Ising dimerized zigzag chain, with J₁, J₂, J₃ and h

Each cell of an infinite dimerized zigzag chain has spins a and b, each ±1. A prime marks a spin of the previous cell. The energy is the sum over cells of w = J₁ab + J₂ab′ + J₃(aa′ + bb′) − h(a + b). Bound the least energy per cell, E₀, over all sequences, for (J₁, J₂, J₃, h) = (2, 2, 3, 8), (5, 4, 7, 9) and (1, 3, 1, 3).

Write a cell (a, b) as U = ++, X = +−, Y = −+ or D = −−. A sequence is a walk v → v′ on 4 states, the last cell, and w(x) is the cost of appending x. For any function u, u(v′) − u(v) telescopes, so E₀ ≥ min [w + u(v′) − u(v)] over all steps. Any cycle's mean cost is an upper bound, and the best u reaches the minimum mean cycle.

For (2, 2, 3, 8), no step is cheaper than appending U to D, so E₀ ≥ 2 − 2 − 6 − 16 = −22. Let fₖ(v) = min [w + fₖ₋₁(v′)], with f₀ = 0, be the least cost of k steps from v.

v | w(U) | w(X) | w(Y) | w(D) | f₁ | f₂ | f₃ | f₄
U | −6 | 0 | −4 | 10 | −6 | −16 | −26 | −32
X | −16 | 2 | −6 | 20 | −16 | −22 | −32 | −42
Y | −12 | −6 | 2 | 16 | −12 | −22 | −28 | −38
D | −22 | −4 | 0 | 26 | −22 | −28 | −38 | −48

Cutting the walk into free pieces of k steps gives E₀ ≥ min fₖ/k = −22, −14, −38/3, −12. Karp's algorithm finds the cycle (UYX), which gives E₀ ≤ −26/3, leaving gaps of 38%, 15%, 12%, 9.6%. Gaps are relative to the full range of the energy per cell, from the minimum to the maximum mean cycle, 104/3. Take u = min [fₖ + (26/3)k] over k = 0 to 4. Then no excess Δ = w + u(v′) − u(v) + 26/3 is negative:

v | u | Δ(U) | Δ(X) | Δ(Y) | Δ(D)
U | 0 | 8/3 | 4/3 | 0 | 16/3
X | −22/3 | 0 | 32/3 | 16/3 | 68/3
Y | −14/3 | 4/3 | 0 | 32/3 | 16
D | −40/3 | 0 | 32/3 | 52/3 | 104/3

Δ vanishes along X → U → Y → X, which repeats (UYX), so E₀ = (−J₁ − J₂ − 2J₃ − 2h)/3 = −26/3. No other cycle ties. A cheapest fault, …(UYX) UX (UYX)…, pays 4/3 on U → X. Now vary J₃ alone. As E₀ is concave, certificates at the crossings and limits (not shown) prove the whole table.

a ground state | E₀ | range
(U) | 2J₃ − 12 | J₃ ≤ 2
(UYX) | (−20 − 2J₃)/3 | 2 ≤ J₃ ≤ 5
(UD) | −2J₃ | J₃ ≥ 5

For (5, 4, 7, 9), no step is cheaper than appending U to D, so E₀ ≥ 5 − 4 − 14 − 18 = −31.

v | w(U) | w(X) | w(Y) | w(D) | f₁ | f₂ | f₃ | f₄
U | 5 | −1 | −9 | 5 | −9 | −26 | −41 | −54
X | −17 | 5 | −15 | 27 | −17 | −30 | −47 | −60
Y | −9 | −15 | 5 | 19 | −15 | −32 | −45 | −62
D | −31 | −9 | −1 | 41 | −31 | −40 | −57 | −72

So E₀ ≥ min fₖ/k = −31, −20, −19, −18. Karp's algorithm finds the cycle (XY), which gives E₀ ≤ −15, leaving gaps of 29%, 8.9%, 7.1%, 5.4%. Gaps are relative to the full range, 56. Take u = min [fₖ + 15k] over k = 0 to 4. Then no excess Δ = w + u(v′) − u(v) + 15 is negative:

v | u | Δ(U) | Δ(X) | Δ(Y) | Δ(D)
U | 0 | 20 | 12 | 4 | 4
X | −2 | 0 | 20 | 0 | 28
Y | −2 | 8 | 0 | 20 | 20
D | −16 | 0 | 20 | 28 | 56

Δ vanishes along Y → X → Y, which repeats (XY), so E₀ = J₂ − J₁ − 2J₃ = −15. No other cycle ties. A cheapest fault, …(XY) XUY (XY)…, pays 4 on U → Y. Now vary h ≥ 0 alone.

a ground state | E₀ | range
(XY) | −15 | 0 ≤ h ≤ 11
(UYX) | (−23 − 2h)/3 | 11 ≤ h ≤ 23
(U) | 23 − 2h | h ≥ 23

For (1, 3, 1, 3), no step is cheaper than appending U to D, so E₀ ≥ 1 − 3 − 2 − 6 = −10.

v | w(U) | w(X) | w(Y) | w(D) | f₁ | f₂ | f₃ | f₄
U | 0 | 2 | −4 | 2 | −4 | −8 | −12 | −16
X | −8 | −2 | 0 | 10 | −8 | −12 | −16 | −20
Y | −2 | 0 | −2 | 4 | −2 | −8 | −12 | −16
D | −10 | −4 | 2 | 12 | −10 | −14 | −18 | −22

So E₀ ≥ min fₖ/k = −10, −7, −6, −11/2. Karp's algorithm finds the cycle (UD), which gives E₀ ≤ −4, leaving gaps of 38%, 19%, 13%, 9.4%. Gaps are relative to the full range, 16. Take u = min [fₖ + 4k] over k = 0 to 4. Then no excess Δ = w + u(v′) − u(v) + 4 is negative:

v | u | Δ(U) | Δ(X) | Δ(Y) | Δ(D)
U | 0 | 4 | 2 | 0 | 0
X | −4 | 0 | 2 | 8 | 12
Y | 0 | 2 | 0 | 2 | 2
D | −6 | 0 | 2 | 12 | 16

Δ vanishes along D → U → D, which repeats (UD), so E₀ = J₁ − J₂ − 2J₃ = −4. Other cycles, such as (UYX), have no excess either. In all, 5 steps on 4 states lie on such cycles. The largest eigenvalue of their adjacency matrix is the root 1.3247 of x³ − x − 1, whose logarithm, 0.281, is the residual entropy per cell. Now vary h ≥ 0 alone.

a ground state | E₀ | range
(UD) | −4 | 0 ≤ h ≤ 3
(UYX) | (−6 − 2h)/3 | 3 ≤ h ≤ 6
(U) | 6 − 2h | h ≥ 6